³⁶Cl in the d3/2–f7/2 shell model with a contact force

³⁶Cl is modelled as one proton and three neutrons outside an inert ³²S core, in the finite basis of the orbits 0d3/2 and 0f7/2 at ε = 0 and 2.9 MeV. They interact only through the contact force −C b³ δ(r₁ − r₂), for oscillator orbitals of length b, with C = 100 MeV for pairs of isospin 0 and 60 MeV for isospin 1. Bound the ground-state energy E, the lowest of 276 levels.

Bounds are rounded outwards (lower ones down, upper ones up). Gaps come from the printed numbers.

Diagonal elements of the interaction V, in MeV:
d3/2–d3/2, J = 0…3: −2.00, −2.00, −0.40, −2.00
d3/2–f7/2, J = 2…5: −4.49, −1.50, −1.00, −1.90 (T = 0) and 0, −0.30, 0, −0.95 (T = 1)
f7/2–f7/2, J = 0…7: −2.92, −2.55, −0.69, −1.20, −0.34, −1.14, −0.17, −1.98
Between J = 0 pairs in d3/2, f7/2, V ≈ [−2.00, −2.22; −2.22, −2.92].

Average over all determinants of protons (d3/2)¹, neutrons (d3/2)³. Pair counts times means of the unrounded V, isospin 0 then 1, are 1.875·(−2.000) + 4.125·(−0.667) for d3/2–d3/2. With Σε = 0, this centroid gives E ≤ −6.50.

H is the sum over 6 pairs of V + (ε₁ + ε₂)/3, whose lowest eigenvalues, with their (J, T), are at least −3.773 (0⁺, 1), −3.524 (2⁻, 0), −3.243 (1⁺, 0) and −2.134 (3⁺, 0). So E ≥ 6·(−3.773) ≥ −22.64. By Yang's bound one pair state holds at most 4·22/(2·24) = 11/6 pairs, so filling the multiplets gives E ≥ (11/2)·(−3.773) + (1/2)·(−3.524) ≥ −22.52.

Minimizing ⟨H⟩ over two-body density matrices that obey necessary conditions gives a lower bound. Coupled to good angular momentum, the matrix has 24 entries, with ⟨T²⟩ ≥ 2. D, Q and G require ⟨O†O⟩ ≥ 0 for O = aa, a†a† and a†a, and T1 and T2 require ⟨O†O + OO†⟩ ≥ 0 for a†a†a† and a†a†a, in blocks labelled by the rank, parity and isospin of O. Where a row's optimum clearly violates a block not yet imposed, one is named. The last row gives up isospin averaging, to fix exactly Z = 1 valence proton.
conditions | blocks, largest size | E ≥ | gap | violated eigenvalue | time
D | 16, 2 | −22.64 | 676% | G(1⁺, 0): −0.61 | 20 ms
DQ | 32, 2 | −22.64 | 676% | G(1⁺, 0): −0.61 | 40 ms
DG | 40, 2 | −12.34 | 181% | T2(1/2⁻, 1/2): −0.030 | 50 ms
DQG | 56, 2 | −12.34 | 181% | T2(1/2⁻, 1/2): −0.030 | 90 ms
+T1 | 89, 7 | −12.34 | 181% | T2(1/2⁻, 1/2): −0.030 | 0.1 s
+T2 | 128, 20 | −11.74 | 152% | – | 0.3 s
+sharp Z | 142, 40 | −10.20 | 78% | – | 1 s
From above, Hartree–Fock (0.2 s) gives −6.80 and diagonalization in the better parity sector (138 states, 50 ms) gives −8.58. So −10.20 ≤ E ≤ −8.58 MeV, with the lower bound from the +sharp Z row, whose own certificate isn't printed. Gaps to that upper bound are shares of 2.08 MeV, the trial state's gain below the centroid.

In the trial state, the DQG certificate's squares make up its gap of 3.76 MeV (G 79%, D 21%). Of its 24 G blocks, these matter most. Listed, from unrounded values, are the lowest eigenvalue at the DQ optimum, the MeV lost if the block is dropped, its squares' value in the trial state, and the main transitions in its leading square.
block | eigenvalue | loss | value | transitions
(1⁺, 0) | −0.61 | 2.0 | 1.09 | 94% f7/2→f7/2, 6% d3/2→d3/2
(2⁻, 0) | −0.33 | 0.83 | 0.49 | 91% f7/2→d3/2, 9% d3/2→f7/2
(3⁺, 0) | −0.61 | 0.57 | 0.94 | 72% f7/2→f7/2, 28% d3/2→d3/2
(4⁻, 0) | −0.33 | 0.055 | 0.28 | 90% f7/2→d3/2, 10% d3/2→f7/2
(5⁻, 0) | −0.33 | 0.0069 | 0.12 | 84% f7/2→d3/2, 16% d3/2→f7/2

The orbits' occupations (uncertified), and the number of pairs in the fullest J = 0 isotriplet, with I the total spin:
optimum | d3/2 | f7/2 | pairs | ⟨I²⟩
DQ | 2.45 | 1.55 | 6.00 | −67.3
DQG | 3.07 | 0.93 | 1.92 | 0.0
+T1 | 3.07 | 0.93 | 1.92 | 0.0
+T2 | 3.15 | 0.85 | 1.79 | 0.5
Hartree–Fock | 4.00 | 0 | 0.75 | 7.3
diagonalization | 3.60 | 0.40 | 0.93 | 6.0

With ⟨H⟩ ≤ −8.58 added, the last rung proves that the lowest state has, on average, 2.16 to 3.87 nucleons in d3/2 and 0.13 to 1.84 in f7/2. So d3/2 holds at least 0.13 fewer than the 4 of simple filling.